Delsarte–Yudin bounds for 21 particles on the sphere S⁴ with the double-Gaussian potential exp(−0.6r²) − 0.5 exp(−1.8r²)

N = 21 classical particles lie on the unit sphere in ℝ⁵, and r is the chord between two. The energy E sums exp(−0.6r²) − 0.5 exp(−1.8r²) over all 210 pairs, and E₀ is its minimum. Particles may coincide.

Bounds are rounded outwards (lower ones down, upper ones up). Gaps and the slack on the trial come from the printed bounds, and shares of the slack are rounded so that they add up.

Write exp(−0.6r²) − 0.5 exp(−1.8r²) as f(t), with t = x·y = 1 − r²/2. The zonal polynomials of S⁴ are P₁ = t, P₂ = (5t² − 1)/4, P₃ = (7t³ − 3t)/4, P₄ = (21t⁴ − 14t² + 1)/8, P₅ = (33t⁵ − 30t³ + 5t)/8, … By the addition theorem, each structure factor S_k = 1 + (2/21) Σ_pairs P_k(t) is a sum of squares. For h = Σ c_k P_k,
E = 220.5 c₀ − 10.5 h(1) + Σ_pairs (f − h) + 10.5 Σ_(k≥1) c_k S_k,
so E₀ ≥ 220.5 c₀ − 10.5 h(1) if h ≤ f and c₁, c₂, … ≥ 0. Numerically f = 0.305 + 0.285 P₁ + 0.0482 P₂ − 0.0539 P₃ − 0.0486 P₄ − 0.0239 P₅ − 0.00876 P₆ + … The negative P₃ term rules out h = f.

Linear programs find h, and interval arithmetic proves h ≤ f. The dual optimum (uncertified) gives a particle w partners at each contact point t, and its first negative S_k shows the least degree worth trying next.
degree | t (w) with w ≥ 0.01 | f(t) | lower bound | next S_k ≤ −0.002 (k ≤ 20) | seconds
1 | −0.337 (15.7), 1 (4.3) | 0.197, 0.5 | 55.020 | – | 0.04

The best of 300 descents puts the particles on 5 sites, to within r = 0.02: 1 site holding 5 and 4 sites holding 4. Pairs of sites lie at t = −0.291 (×4), −0.220 (×6). Its S_k start 0.0056, 1.4, 6.9, 4.6, 2.6, 4.7. Its verified energy gives 55.020 ≤ E₀ ≤ 55.212. Random positions average 64.051, so the correlation energy (the amount that the upper bound saves) is 8.839. Relative to the correlation energy, the gap is 2.2% at degree 1.

A short certificate is exactly
h = 0.27329 + 0.2267 P₁,
with h ≤ f proved on 8 subintervals. It has h(1) = 0.49999 against f(1) = 0.5, so E₀ ≥ 55.010. Its slack on the trial is 0.202. From unrounded values, S₁ supplies 6.7% of that. The table shares out the rest, assigning the trial's pairs to the nearest local minimum of f − h.
t | P₁ | f | h | pairs | share of slack
−0.337 | −0.337 | 0.19695 | 0.19689 | 176 | 93.1%
1 | 1 | 0.50000 | 0.49999 | 34 | 0.2%

The same h gives E₀ ≥ 0.136645N² − 0.249995N for every N.
N | lower | trial's sites × occupancy | upper
19 | 44.578 | 4×4 + 1×3 | 44.738
20 | 49.658 | 1×5 + 3×4 + 1×3 | 49.876
21 | 55.010 | 1×5 + 4×4 | 55.212
22 | 60.636 | 1×5 + 4×4 + 1×1 | 61.059
23 | 66.535 | 3×5 + 2×4 | 66.775

Must particles come close? If all pairs have r ≥ r₀, h ≤ f is only needed there, and degree 20 gives E ≥ 55.066 for r₀ = 0.05, E ≥ 55.201 for r₀ = 0.1 and E ≥ 55.681 for r₀ = 0.2. The last exceeds the upper bound, so every ground state has a pair with r < 0.2.